A sum of squares for six Majorana fermions with six couplings

The γᵢ are Hermitian, with γᵢγⱼ + γⱼγᵢ = 2δᵢⱼ, and act on 8 states, of both fermion parities. A string is a Hermitian product such as iγ₁γ₂, and squares to 1. Enclose the lowest eigenvalue E₀ of
  (a) H = iγ₁γ₂ + iγ₂γ₆ + iγ₃γ₅ + γ₁γ₂γ₃γ₄ − γ₁γ₃γ₅γ₆ − γ₂γ₃γ₅γ₆
  (b) H = −2iγ₁γ₂ + 2iγ₂γ₆ − 2iγ₃γ₅ + γ₁γ₂γ₃γ₄ − γ₁γ₃γ₅γ₆ + 2γ₂γ₃γ₅γ₆
  (c) H = 4iγ₁γ₂ − 3iγ₂γ₆ − 4iγ₃γ₅ − 2γ₁γ₂γ₃γ₄ + γ₁γ₃γ₅γ₆ − γ₂γ₃γ₅γ₆

Bounds are rounded outwards (lower ones down, upper ones up). Unless stated otherwise, percentages come from the rounded numbers as printed.

(a) Giving each term its own lowest eigenvalue, E₀ ≥ −6. The aim is to write the energy as a constant plus squares A†A, whose means cannot be negative. Take
  A₁ = 5 + 3iγ₁γ₂ + iγ₂γ₆ − 3γ₁γ₃γ₅γ₆ − γ₂γ₃γ₅γ₆ − γ₁γ₄γ₅γ₆
    A₁² = 46 + 30iγ₁γ₂ + 10iγ₂γ₆ − 30γ₁γ₃γ₅γ₆ − 10γ₂γ₃γ₅γ₆ − 10γ₁γ₄γ₅γ₆ + 2iγ₃γ₅ − 2γ₁γ₂γ₃γ₄
  A₂ = 6γ₁γ₃γ₅γ₆ − 2γ₁γ₂ − 4iγ₁γ₆ − 2iγ₁γ₂γ₃γ₅ + 5γ₂γ₄γ₅γ₆
    A₂†A₂ = 85 − 40γ₂γ₃γ₅γ₆ + 56iγ₃γ₅ + 40iγ₂γ₆ + 60γ₁γ₂γ₃γ₄ + 20γ₁γ₄γ₅γ₆
Let W = 2A₁² + A₂†A₂, and compare it with the energy term by term:
operator | coefficient in W | in 60H
iγ₁γ₂ | 2·30 = 60 | 60
iγ₂γ₆ | 2·10 + 40 = 60 | 60
iγ₃γ₅ | 2·2 + 56 = 60 | 60
γ₁γ₂γ₃γ₄ | 2·(−2) + 60 = 56 | 60
γ₁γ₃γ₅γ₆ | 2·(−30) = −60 | −60
γ₂γ₃γ₅γ₆ | 2·(−10) − 40 = −60 | −60
γ₁γ₄γ₅γ₆ | 2·(−10) + 20 = 0 | 0
1 | 2·46 + 85 = 177 | 0
So 60H = W − 177 + 4γ₁γ₂γ₃γ₄. As ⟨W⟩ ≥ 0 and no string's mean exceeds 1 in size, E₀ ≥ (−177 − 4)/60 = −181/60 ≥ −3.0167.

For an upper bound, start from the uniform mixture with iγ₁γ₂ = iγ₃γ₄ = −1. With c = cos θ and s = sin θ, U = exp(iθG/2) has U†PU = cP + i·sPG if P anticommutes with G. Apply U in turn for
  G = γ₂γ₃γ₅γ₆, c₁ = 21/29, s₁ = −20/29
  G = γ₁γ₂γ₄γ₅, c₂ = 21/29, s₂ = 20/29
  G = γ₁γ₃γ₄γ₆, c₃ = 24/25, s₃ = −7/25
Only products of the fixed strings have nonzero means in the starting state, so ⟨iγ₁γ₂⟩ = −c₁c₃ = −504/725, ⟨iγ₂γ₆⟩ = c₂s₃ = −147/725, ⟨iγ₃γ₅⟩ = −s₂c₃ = −96/145, ⟨γ₁γ₂γ₃γ₄⟩ = −c₂c₃ = −504/725, ⟨γ₁γ₃γ₅γ₆⟩ = −s₁c₃ = 96/145, ⟨γ₂γ₃γ₅γ₆⟩ = 0. This gives ⟨H⟩ = −504/725 − 147/725 − 96/145 − 504/725 − 96/145 = −423/145 ≤ −2.9172.

Hence −3.0167 ≤ E₀ ≤ −2.9172, a gap of 3.4% of the trial energy's depth below the spectrum's mean (at 0). Numerically (uncertified) E₀ ≈ −2.9768, so the upper bound has 60% of the slack. Of the unrounded lower bound's slack in the ground state, in shares rounded to add up, the squares in turn hold 19%, 55%, and the leftover terms 26%.

(b) Term by term, E₀ ≥ −10. Take
  A₁ = 6 − 6iγ₁γ₂ − 3γ₁γ₃γ₅γ₆ + 2γ₁γ₄γ₅γ₆
    A₁² = 85 − 72iγ₁γ₂ − 36γ₁γ₃γ₅γ₆ + 24γ₁γ₄γ₅γ₆
  A₂ = 6 + 8iγ₂γ₆ − 4iγ₃γ₅ + 6γ₂γ₃γ₅γ₆ − iγ₁γ₂γ₄γ₅ − 4iγ₁γ₃γ₄γ₆
    A₂†A₂ = 169 + 144iγ₂γ₆ − 144iγ₃γ₅ + 144γ₂γ₃γ₅γ₆ − 48γ₁γ₄γ₅γ₆ + 72γ₁γ₂γ₃γ₄
Let W = 2A₁² + A₂†A₂:
operator | in W | in 72H
iγ₁γ₂ | 2·(−72) = −144 | −144
iγ₂γ₆ | 144 | 144
iγ₃γ₅ | −144 | −144
γ₁γ₂γ₃γ₄ | 72 | 72
γ₁γ₃γ₅γ₆ | 2·(−36) = −72 | −72
γ₂γ₃γ₅γ₆ | 144 | 144
γ₁γ₄γ₅γ₆ | 2·24 − 48 = 0 | 0
1 | 2·85 + 169 = 339 | 0
So 72H = W − 339. As ⟨W⟩ ≥ 0, E₀ ≥ −113/24 ≥ −4.7084.

For an upper bound, start from the uniform mixture with iγ₁γ₂ = iγ₃γ₅ = 1. Apply U in turn for
  G = γ₁γ₂γ₄γ₅, c₁ = 15/17, s₁ = 8/17
  G = γ₂γ₃γ₅γ₆, c₂ = 15/17, s₂ = 8/17
Then ⟨iγ₁γ₂⟩ = c₂ = 15/17, ⟨iγ₂γ₆⟩ = ⟨γ₂γ₃γ₅γ₆⟩ = 0, ⟨iγ₃γ₅⟩ = c₁ = 15/17, ⟨γ₁γ₂γ₃γ₄⟩ = −s₁ = −8/17, ⟨γ₁γ₃γ₅γ₆⟩ = s₂ = 8/17. This gives ⟨H⟩ = −2·(15/17) − 2·(15/17) − 8/17 − 8/17 = −76/17 ≤ −4.4705.

Hence −4.7084 ≤ E₀ ≤ −4.4705, a gap of 5.3% of the trial energy's depth below the spectrum's mean (at 0). Numerically E₀ ≈ −4.6290, so the upper bound has 67% of the slack. The squares hold 43%, 57%.

(c) Term by term, E₀ ≥ −15. Take
  A₁ = 3iγ₃γ₅ + γ₁γ₂γ₃γ₄ + 10γ₂γ₃γ₅γ₆ − 2γ₁γ₂ − 8iγ₁γ₃γ₅γ₆
    A₁†A₁ = 178 − 60iγ₂γ₆ − 20γ₁γ₄γ₅γ₆ + 40γ₁γ₃γ₅γ₆ + 160iγ₁γ₂
  A₂ = 4 − 4iγ₃γ₅ − 2γ₁γ₂γ₃γ₄ − γ₂γ₃γ₅γ₆ + iγ₁γ₃γ₄γ₆
    A₂†A₂ = 38 − 32iγ₃γ₅ − 16γ₁γ₂γ₃γ₄ − 8γ₂γ₃γ₅γ₆ − 12iγ₂γ₆ + 4γ₁γ₄γ₅γ₆
Let W = A₁†A₁ + 5A₂†A₂:
operator | in W | in 40H
iγ₁γ₂ | 160 | 160
iγ₂γ₆ | −60 + 5·(−12) = −120 | −120
iγ₃γ₅ | 5·(−32) = −160 | −160
γ₁γ₂γ₃γ₄ | 5·(−16) = −80 | −80
γ₁γ₃γ₅γ₆ | 40 | 40
γ₂γ₃γ₅γ₆ | 5·(−8) = −40 | −40
γ₁γ₄γ₅γ₆ | −20 + 5·4 = 0 | 0
1 | 178 + 5·38 = 368 | 0
So 40H = W − 368. Thus E₀ ≥ −46/5 = −9.2.

For an upper bound, start from the uniform mixture with iγ₁γ₂ = −1, iγ₃γ₅ = 1. Apply U in turn for
  G = iγ₁γ₆, c₁ = 15/17, s₁ = 8/17
  G = γ₁γ₂γ₄γ₅, c₂ = 12/13, s₂ = −5/13
  G = γ₂γ₃γ₅γ₆, c₃ = 24/25, s₃ = 7/25
Then ⟨iγ₁γ₂⟩ = −c₁c₃ = −72/85, ⟨iγ₂γ₆⟩ = s₁c₂ = 96/221, ⟨iγ₃γ₅⟩ = c₂ = 12/13, ⟨γ₁γ₂γ₃γ₄⟩ = −s₂ = 5/13, ⟨γ₁γ₃γ₅γ₆⟩ = −c₁s₃ = −21/85, ⟨γ₂γ₃γ₅γ₆⟩ = −s₁ = −8/17. This gives ⟨H⟩ = 4·(−72/85) − 3·(96/221) − 4·(12/13) − 2·(5/13) − 21/85 + 8/17 = −759/85 ≤ −8.9294.

Hence −9.2 ≤ E₀ ≤ −8.9294, a gap of 3.0% of the trial energy's depth below the spectrum's mean (at 0). Numerically E₀ ≈ −9.0241, so the lower bound has 65% of the slack. The squares hold 32%, 68%.